Classical Heisenberg spins on the hexagonal lattice of chains, with J₁, J₂ and J₄

The infinite hexagonal lattice of chains consists of the integer points (x, y, z), with metric R² = 3x² + 3xy + 3y² + 2z². Each site has a classical unit vector S in three dimensions, and H = Σ J Sᵢ·Sⱼ, counting each pair once, with couplings labelled by symmetry class.

class | R² | example | pairs per site
1 | 2 | (0,0,0) to (0,0,1) | 1
2 | 3 | (0,0,0) to (1,0,0) | 3
4 | 8 | (0,0,0) to (0,0,2) | 1

Bound the ground-state energy per site, E₀, for (J₁, J₂, J₄) = (20, −9, 21), (−20, 3, −1), (−2, 1, 1) and (3, 1, 1).

Decimal bounds are rounded outwards (lower ones down, upper ones up). The field that saturates the spins is rounded up, and gaps come from the printed bounds.

The Luttinger–Tisza method relaxes |S| = 1 on every site to ⟨|S|²⟩ = 1 on average. The energy is then a quadratic form in Fourier modes, so E₀ ≥ min λ(k), where λ is Λ = ½ Σ J e^(ik·r), summed over the separations r. Here k·r = ux + vy + wz.
Λ = J₁ cos w + J₂(cos u + cos(u−v) + cos v) + J₄ cos 2w

Symmetric points of the zone give:
k₁ = (0°, 0°, 0°): J₁ + 3J₂ + J₄
k₂ = (180°, 0°, 0°): J₁ − J₂ + J₄
k₃ = (0°, 0°, 180°): 3J₂ + J₄ − J₁
k₄ = (120°, −120°, 0°): (2J₁ − 3J₂ + 2J₄)/2
k₅ = (180°, 0°, 180°): J₄ − J₁ − J₂
k₆ = (−120°, 120°, 180°): (2J₄ − 2J₁ − 3J₂)/2

For (20, −9, 21), in terms of each class's mean C = ⟨Sᵢ·Sⱼ⟩, the energy per site is E = 20C₁ − 27C₂ + 21C₄ ≥ −68. A squared sum of the spins a, b, c, … of a cluster is never negative, and averaging it over the cluster's symmetry images constrains these means. Brackets give the classes of its pairs. Elaborate squares can do better than simple ones, but are listed only where they match the best bound from λ.
On the straight row a (0,0,0), b (0,0,1), c (0,0,2) [ab, bc in class 1; ac in 4], L₁ = ⟨|a + b + c|²⟩ = 3 + 4C₁ + 2C₄ ≥ 0. So E + 53 = 5L₁ + 27(1 − C₂) + 11(1 + C₄) ≥ 0.
In floating point, λ = 14, 50, −26, 109/2, 10, 29/2 at the symmetric points. A numerical search suggests the line k = (0, 0, q). Along it, with t = cos q, λ = 42t² + 20t − 48, which is least at t = −5/21, where it is −1058/21. The least found is −50.3810, at k = (0°, 0°, 103.8°). A grid of N steps along each reciprocal period misses at most B(2π/N)²/8, where B sums bounds on Λ's second derivatives in those phases. With B = 140, the grids N = 8, 64, 8192 (refined only where needed, in interval arithmetic) have the least λ = −48, −50.3033, −50.3809, and so prove E₀ ≥ −58.8, −50.472, −50.3810, in 0.2 s.
Coplanar spins at azimuth k·r on the site at r, with k = (0°, 0°, 103.8°), all at polar angle 90° (as whenever none is given), have C = (−0.238533, 1, −0.886204) and E ≤ −50.3809. So −50.3810 ≤ E₀ ≤ −50.3809. Relative to the size of the upper bound, the gaps were 35% (bonds), 5.2% (squares) and 0.00020% (Luttinger–Tisza, all from the grid and rounding). The lower bound used only ⟨|S|²⟩ = 1, so it holds for every mode. The uniform mode has eigenvalue 14, so at magnetization M, E ≥ −50.3810 + 64.381M², and a field h ≥ 128.77, which adds −hM, saturates the spins.

For (−20, 3, −1), E = −20C₁ + 9C₂ − C₄ ≥ −30.
On the equilateral triangle a (0,0,0), b (1,0,0), c (0,1,0) [all pairs in class 2], ⟨|a + b + c|²⟩ = 3 + 6C₂, so L₂ = 1 + 2C₂ ≥ 0. So E + 51/2 = (9/2)L₂ + 20(1 − C₁) + (1 − C₄) ≥ 0.
Here λ = −12, −24, 28, −51/2, 16, 29/2 at the symmetric points. The least found is −51/2, at k₄.
Coplanar spins with k = (120°, −120°, 0°) have C = (1, −1/2, 1) and E = −51/2. So E₀ = −51/2. The gaps were 18% (bonds) and 0 (squares).

For (−2, 1, 1), E = −2C₁ + 3C₂ + C₄ ≥ −6.
On the sites of L₁, L₃ = ⟨|a − b + c|²⟩ = 3 − 4C₁ + 2C₄ ≥ 0. So E + 3 = (3/2)L₂ + (1/2)L₃ ≥ 0.
Here λ = 2, −2, 6, −5/2, 2, 3/2 at the symmetric points. A numerical search suggests the line k = (−q, q, 180° + q). Along it, with t = cos q, λ = 4t² + 4t − 2, which is least at t = −1/2, where it is −3. The least found is −3, at k = (120°, −120°, 60°).
Coplanar spins with k = (120°, −120°, 60°) have C = (1/2, −1/2, −1/2) and E = −3. So E₀ = −3. The gaps were 100% (bonds) and 0 (squares).

For (3, 1, 1), E = 3C₁ + 3C₂ + C₄ ≥ −7.
On the sites of L₁, L₄ = ⟨|2a + 3b + 2c|²⟩ = 17 + 24C₁ + 8C₄ ≥ 0. So E + 29/8 = (3/2)L₂ + (1/8)L₄ ≥ 0.
Here λ = 7, 3, 1, 5/2, −3, −7/2 at the symmetric points. The least found is −29/8, at k = (−120°, 120°, 138.6°).
Coplanar spins with k = (−120°, 120°, 138.6°) have C = (−0.75011107, −1/2, 0.12533323) and E ≤ −3.6249. So −29/8 ≤ E₀ ≤ −3.6249. The gaps were 93% (bonds) and 0.0028% (squares, at the level of rounding).